Lattice gas on the square bilayer, with a hard core, V₁′, V₂ and V₂′

The infinite square bilayer consists of the integer points (x, y, z) with z = 0 or 1, with metric R² = x² + y² + z². Each site has an occupation n = 0 or 1, and H = Σ V nᵢnⱼ, counting each pair once, with couplings labelled by symmetry class. No two particles may form a pair of class 1.

class | R² | example | pairs per site
1 | 1 | (0,0,0) to (1,0,0), Δz = 0 | 2
1′ | 1 | (0,0,0) to (0,0,1), Δz = ±1 | 1/2
2 | 2 | (0,0,0) to (1,0,1), Δz = ±1 | 2
2′ | 2 | (0,0,0) to (1,1,0), Δz = 0 | 2

Bound the least energy per site E₀ at each density θ from 0 to close packing, for (V₁′, V₂, V₂′) = (−4, 1, 1), (10, 4, 11), (12, −4, 13) and (4, 1, 1).

With spatial averages θ = ⟨n⟩ and P = ⟨nᵢnⱼ⟩, the energy per site is E = (1/2)V₁′P₁′ + 2V₂P₂ + 2V₂′P₂′. An inequality that holds in every state of a small cluster can be averaged over all the cluster's symmetry images. That makes it a linear constraint on these moments in any configuration, periodic or not. Below, a, b, c, … are the values on a cluster's sites, in order, and brackets give the classes of their pairs. Coexisting domains of two structures attain the chord between their points (θ, E). Kanamori's method proves a chord to be E₀ by writing E minus the chord as a sum of nonnegative terms.

For (−4, 1, 1), E = −2P₁′ + 2P₂ + 2P₂′. A search of periodic cells suggests these structures, with moments (θ, P₁′, P₂, P₂′):
I: the empty lattice; (0, 0, 0, 0); E = 0
II: particles only at (0,0,0), (0,0,1), with periods (2,0,0), (0,2,0) (8-site cell); (1/4, 1/4, 0, 0); E = −1/2
III: particles only where x + y ≡ 0 mod 2 (4-site cell); (1/2, 1/2, 0, 1/2); E = 0

On the pair a (0,0,0), b (0,0,1) [in class 1′], L₁ = ⟨b(1−a)⟩ = θ − P₁′ ≥ 0.
Chord I–II is exact, as E + 2θ = 2L₁ + 2P₂ + 2P₂′ ≥ 0.
On the square a (0,0,0), b (1,0,0), c (0,1,0), d (1,1,0) [ab, ac, bd, cd excluded; ad, bc in class 2′], the integer N = a+b+c+d has ⟨N⟩ = 4θ and ⟨N²⟩ = 4θ + 4P₂′, so (N−1)(N−2) ≥ 0 gives L₂ = 1 − 4θ + 2P₂′ ≥ 0.
Chord II–III is exact, as E − (2θ − 1) = 2L₁ + L₂ + 2P₂ ≥ 0.
On (0,0,0), (1,1,0) [in class 2′], L₃ = ⟨a(1−b)⟩ = θ − P₂′ ≥ 0.
Also 1/2 − θ = (1/2)L₂ + L₃, so III is close-packed.

So at chemical potential μ the ground state has θ = 1/4 for −2 < μ < 2. A linear program at fixed θ also bounds E₀, starting from the range that the one-site moment leaves each term alone (Fréchet's inequalities). The table gives its bound at the θ of II and III as larger clusters are admitted, and the worst gap there, relative to |E| = 1/2 of II.

θ | 1/4 | 1/2 | gap
each term alone (Fréchet) | −1/2 | −1 | 200%
plus L on ≤ 4 sites | −1/2 | 0 | 0

For (10, 4, 11), E = 5P₁′ + 8P₂ + 22P₂′. The candidates are:
I: θ = 0, E = 0
IV: particles only at (0,0,0), (1,1,1), with periods (2,0,0), (0,2,0) (8-site cell); (1/4, 0, 0, 0); E = 0
III: θ = 1/2, E = 27/2

Chord I–IV is exact, as E = 5P₁′ + 8P₂ + 22P₂′ ≥ 0.
On the square a (0,0,0), b (1,0,0), c (0,0,1), d (1,0,1) [ab, cd excluded; ac, bd in 1′; ad, bc in 2], N = a+b+c+d has ⟨N⟩ = 4θ and ⟨N²⟩ = 4θ + 4P₁′ + 4P₂, so (N−1)(N−2) ≥ 0 gives L₄ = 1 − 4θ + 2P₁′ + 2P₂ ≥ 0.
Chord IV–III is exact, as E − (54θ − 27/2) = 11L₂ + (5/2)L₄ + 3P₂ ≥ 0.
So θ = 1/4 for 0 < μ < 54. At θ = 1/2 the linear program's bound, with Fréchet's inequalities always kept, drops from 27/2 to 5/2 without L₂ and 11 without L₄. No other single L matters there.

For (12, −4, 13), E = 6P₁′ − 8P₂ + 26P₂′. The candidates are:
I: θ = 0, E = 0
V: particles only at (0,0,0), (0,1,1), with periods (2,0,0), (0,2,0) (8-site cell); (1/4, 0, 1/8, 0); E = −1
VI: particles only where x + y + z ≡ 0 mod 2 (4-site cell); (1/2, 0, 1/2, 1/2); E = 9

On (1,0,0), (0,1,0), (0,0,1) [ac, bc in 2; ab in 2′], (a+b−c)(a+b−c−1) ≥ 0 gives L₅ = θ − 2P₂ + P₂′ ≥ 0.
Chord I–V is exact, as E + 4θ = 4L₅ + 6P₁′ + 22P₂′ ≥ 0.
Chord V–VI is exact, as E − (40θ − 11) = 11L₂ + 4L₅ + 6P₁′ ≥ 0.
So θ = 1/4 for −4 < μ < 40. At θ = 1/2 the linear program's bound drops from 9 to −1/2 without L₂. No other single L matters there.

For (4, 1, 1), E = 2P₁′ + 2P₂ + 2P₂′. The candidates are:
I: θ = 0, E = 0
IV: θ = 1/4, E = 0
VI: θ = 1/2, E = 2

Chord I–IV is exact, as E = 2P₁′ + 2P₂ + 2P₂′ ≥ 0.
Chord IV–VI is exact, as E − (8θ − 2) = L₂ + L₄ ≥ 0.
So θ = 1/4 for 0 < μ < 8. At θ = 1/2 the linear program's bound drops from 2 to 1 without L₂ and 1 without L₄. No other single L matters there.

The searches whose results were kept took under 0.01 s, with candidate clusters and inequalities already listed.